Building Bazley's bound for ¹Σ⁺, ³Σ⁺ and ³Π in Li₂He₂⁸⁺ (line, R = 1 bohr)

Two electrons move in the continuum around fixed nuclei: Li(1), Li(2), He(1) and He(2) lie on a line in that order, with spacing R, where R = 1. In atomic units Ĥ = h₁ + h₂ + 1/r₁₂, with h = −∇²/2 − 3/r_Li(1) − 3/r_Li(2) − 2/r_He(1) − 2/r_He(2). Energies omit the nuclear repulsion, 4/1 + 6/1 + 9/1 + 2·6/2 + 6/3 = 27. The point group is C∞v, of whose rotations about the z axis only multiples of 45° are used to sort the states. In each of the sectors ¹Σ⁺ (totally symmetric), ³Σ⁺ and ³Π (transforming like x), the levels are E₀ ≤ E₁ ≤ …, with each multiplet counted once. Which configurations carry the lower bound on E₀?

Bounds are rounded outwards (lower ones down, upper ones up). Gaps and percentages come from the printed numbers.

The states of h below −2.42 are counted by the eigenvalues above 1 of its Birman–Schwinger kernel. Expanding that in 2024 Sturmians, with a bound on the rest, shows that eigenvalue number 27 is at most 0.974, so there are only 26: 10×σ + 5×π + 2×δ + φ. Gaussian orbitals |i⟩ approximate those, and δ + 5×σ + 3×π more, marked °, allow for correlation. Bounds on their residuals prove h ≥ Σ eᵢ|i⟩⟨i| − 2.42(1 − P), where P projects on all 39. These are the main ones used below, with their radius about the centre of charge, their mean inverse distance from each kind of centre (which shows where they sit) and their e:

orbital | √⟨r²⟩ | ⟨1/r_Li(1)⟩ | ⟨1/r_Li(2)⟩ | ⟨1/r_He(1)⟩ | ⟨1/r_He(2)⟩ | e
1σ | 0.767 | 1.35 | 2.72 | 0.97 | 0.48 | −10.725
2σ | 1.20 | 2.34 | 1.25 | 1.05 | 0.51 | −8.779
3σ | 1.20 | 0.94 | 1.25 | 1.78 | 1.15 | −7.587
1π | 1.18 | 0.81 | 1.12 | 0.82 | 0.49 | −5.713
4σ | 1.6 | 0.53 | 0.83 | 1.22 | 1.88 | −5.617
5σ | 1.5 | 0.74 | 0.91 | 0.73 | 0.45 | −4.628
2π | 1.6 | 0.73 | 0.74 | 0.83 | 0.63 | −4.507
6σ | 2.2 | 0.94 | 0.71 | 0.48 | 0.42 | −3.812
3π | 2.0 | 0.62 | 0.69 | 0.62 | 0.59 | −3.515
4π | 2.2 | 0.53 | 0.57 | 0.53 | 0.46 | −3.109
8σ | 2.3 | 0.53 | 0.74 | 0.67 | 0.71 | −2.948
11σ° | 1.9 | 1.55 | 1.07 | 0.60 | 0.51 | −1.992
6π° | 1.7 | 1.02 | 1.22 | 0.70 | 0.46 | −1.976
7π° | 1.8 | 1.04 | 1.03 | 0.70 | 0.44 | −1.586

Without repulsion a configuration has its bare energy, the sum of its e. A state with an electron outside P is only known to lie above −10.725 − 2.42 = −13.145, a ceiling on every bound from these orbitals. Bazley's projection restores part of the repulsion: by Cauchy–Schwarz, 1/r₁₂ is at least the operator that is (Q r₁₂ Q)⁻¹ on a set Q of configurations and 0 elsewhere, so that replacement lowers every level. A bound is set either by an eigenvalue of the matrix inside Q or by something left outside. Q starts from the lowest configuration. Each later step adds the lowest one outside if that holds the bound down, and otherwise the one that gains most at that step. The first few give a certificate: with their bare energies D on a diagonal and a rounded matrix M ≥ Q r₁₂ Q, completing squares in D + M⁻¹ − x leaves as many negative ones as there are eigenvalues below x. That is done with the exact M⁻¹ and shown rounded, without terms under 0.0005, and rounding M and x can leave it a little below the table's row for the same configurations. The conclusions use each table's last row, and not these short certificates.

¹Σ⁺ has 15·16/2 (σ⊗σ) + 8·9/2 (π⊗π) + 3·4/2 (δ⊗δ) + 1·2/2 (φ⊗φ) = 163 configurations. From above, 256 correlated Gaussians give −19.8940, which leaves 1.5560 to recover from bare (1σ)².

added to Q | its bare energy | bound set by | E₀ ≥ | recovered
(1σ)² | −10.725 − 10.725 = −21.450 | Q's matrix | −20.204 | 80.1%
1σ 3σ | −10.725 − 7.587 = −18.312 | Q's matrix | −20.160 | 82.9%
(2σ)² | −8.779 − 8.779 = −17.558 | Q's matrix | −20.134 | 84.6%
1σ 5σ | −10.725 − 4.628 = −15.353 | Q's matrix | −20.118 | 85.6%
1σ 4σ | −10.725 − 5.617 = −16.342 | Q's matrix | −20.106 | 86.4%
(3σ)² | −7.587 − 7.587 = −15.174 | Q's matrix | −20.098 | 86.9%
1σ 8σ | −10.725 − 2.948 = −13.673 | Q's matrix | −20.090 | 87.4%
all 163 |  | Q's matrix | −19.990 | 93.8%

For the first three, with x = −20.136:

rows of M | rows of M⁻¹, to four decimals | diagonal of D + M⁻¹ − x
0.803  −0.230  0.191 | 1.3370  0.1842  −0.1636 | 0.0230
−0.230  1.388  −0.317 | 0.1842  0.7919  0.1793 | 2.6159
0.191  −0.317  1.204 | −0.1636  0.1793  0.9037 | 3.4817

The quadratic form is about 3.482(v₃ − 0.047v₁ + 0.051v₂)² + 2.607(v₂ + 0.074v₁)² + 0.0011v₁². Outside Q nothing is below 1σ 2σ at −19.504, so E₀ ≥ −20.136, against the table's −20.134.

³Σ⁺ has 15·14/2 (σ⊗σ) + 8·7/2 (π⊗π) + 3·2/2 (δ⊗δ) = 136 configurations. From above, 256 correlated Gaussians give −18.6248, which leaves 0.8792 to recover from bare 1σ 2σ.

added to Q | its bare energy | bound set by | E₀ ≥ | recovered
1σ 2σ | −10.725 − 8.779 = −19.504 | Q's matrix | −18.728 | 88.3%
2σ 3σ | −8.779 − 7.587 = −16.366 | Q's matrix | −18.702 | 91.2%
2σ 4σ | −8.779 − 5.617 = −14.396 | Q's matrix | −18.695 | 92.0%
1σ 6σ | −10.725 − 3.812 = −14.537 | Q's matrix | −18.689 | 92.7%
1σ 11σ° | −10.725 − 1.992 = −12.717 | Q's matrix | −18.684 | 93.3%
1σ 4σ | −10.725 − 5.617 = −16.342 | Q's matrix | −18.681 | 93.6%
2σ 8σ | −8.779 − 2.948 = −11.727 | Q's matrix | −18.679 | 93.8%
all 136 |  | Q's matrix | −18.649 | 97.2%

For the first three, with x = −18.696:

rows of M | rows of M⁻¹, to four decimals | diagonal of D + M⁻¹ − x
1.289  −0.322  −0.114 | 0.8167  0.1414  0.0628 | 0.0087
−0.322  2.004  −0.325 | 0.1414  0.5357  0.0860 | 2.8657
−0.114  −0.325  2.213 | 0.0628  0.0860  0.4677 | 4.7677

The quadratic form is about 4.768(v₃ + 0.013v₁ + 0.018v₂)² + 2.864(v₂ + 0.049v₁)² + 0.0010v₁². Outside Q nothing is below 1σ 3σ at −18.312, so E₀ ≥ −18.696, against the table's −18.695.

³Π has 15·8 (σ⊗π) + 8·3 (π⊗δ) + 3·1 (δ⊗φ) = 147 configurations. From above, 256 correlated Gaussians give −15.5530, which leaves 0.8850 to recover from bare 1σ 1π.

added to Q | its bare energy | bound set by | E₀ ≥ | recovered
1σ 1π | −10.725 − 5.713 = −16.438 | Q's matrix | −15.660 | 87.9%
1σ 3π | −10.725 − 3.515 = −14.240 | Q's matrix | −15.647 | 89.4%
1π 5σ | −5.713 − 4.628 = −10.341 | Q's matrix | −15.639 | 90.3%
2σ 2π | −8.779 − 4.507 = −13.286 | Q's matrix | −15.632 | 91.1%
1σ 4π | −10.725 − 3.109 = −13.834 | Q's matrix | −15.626 | 91.8%
1σ 7π° | −10.725 − 1.586 = −12.311 | Q's matrix | −15.621 | 92.3%
1σ 6π° | −10.725 − 1.976 = −12.701 | Q's matrix | −15.615 | 93.0%
all 147 |  | Q's matrix | −15.574 | 97.6%

For the first three, with x = −15.64:

rows of M | rows of M⁻¹, to four decimals | diagonal of D + M⁻¹ − x
1.285  −0.239  −0.162 | 0.8043  0.0957  0.0654 | 0.0063
−0.239  1.996  0.019 | 0.0957  0.5124  0.0029 | 1.9124
−0.162  0.019  1.963 | 0.0654  0.0029  0.5148 | 5.8138

The quadratic form is about 5.814(v₃ + 0.011v₁ + 0.001v₂)² + 1.912(v₂ + 0.050v₁)² + 0.0007v₁². Outside Q nothing is below 1σ 2π at −15.232, so E₀ ≥ −15.64, against the table's −15.639.

Taking out of the full Q every configuration with an orbital of one symmetry lowers the bounds by:

orbitals | ¹Σ⁺ | ³Σ⁺ | ³Π
σ | 1.460 (to bare (1σ)²) | 0.855 (to bare 1σ 2σ) | 0.864 (to bare 1σ 1π)
π | 0.034 | 0.005 | 0.864 (to bare 1σ 1π)
δ | 0.001 | under 0.001 | 0.009
φ | under 0.001 | unused | under 0.001

The full bounds took 46 s. In the vector that attains each (uncertified), the slack comes from the projected repulsion and from replacing h by e. Those two parts reach from the unrounded bound up to that vector's own true energy, and so need not add up to the gap to the Gaussians' upper bound. That gap is also given relative to the ionization energy (the ion's ground energy, from a separate trial function, less this level's upper bound: −10.719 + 19.894 = 9.175 for ¹Σ⁺, −10.719 + 18.624 = 7.905 for ³Σ⁺, −10.719 + 15.553 = 4.834 for ³Π).

sector | leading weights | true − projected repulsion | ⟨h₁ + h₂⟩ − bare | gap
¹Σ⁺ | (1σ)² 0.973, 1σ 3σ 0.013, (2σ)² 0.0056 | 1.4590 − 1.3637 = 0.0953 | 0.0135 | 0.0960 (1.0%)
³Σ⁺ | 1σ 2σ 0.990, 1σ 3σ 0.0046, 2σ 3σ 0.0034 | 0.8408 − 0.8309 = 0.0099 | 0.0148 | 0.0242 (0.31%)
³Π | 1σ 1π 0.986, 1σ 3π 0.0042, 1σ 2π 0.0037 | 0.8443 − 0.8317 = 0.0126 | 0.0100 | 0.0210 (0.43%)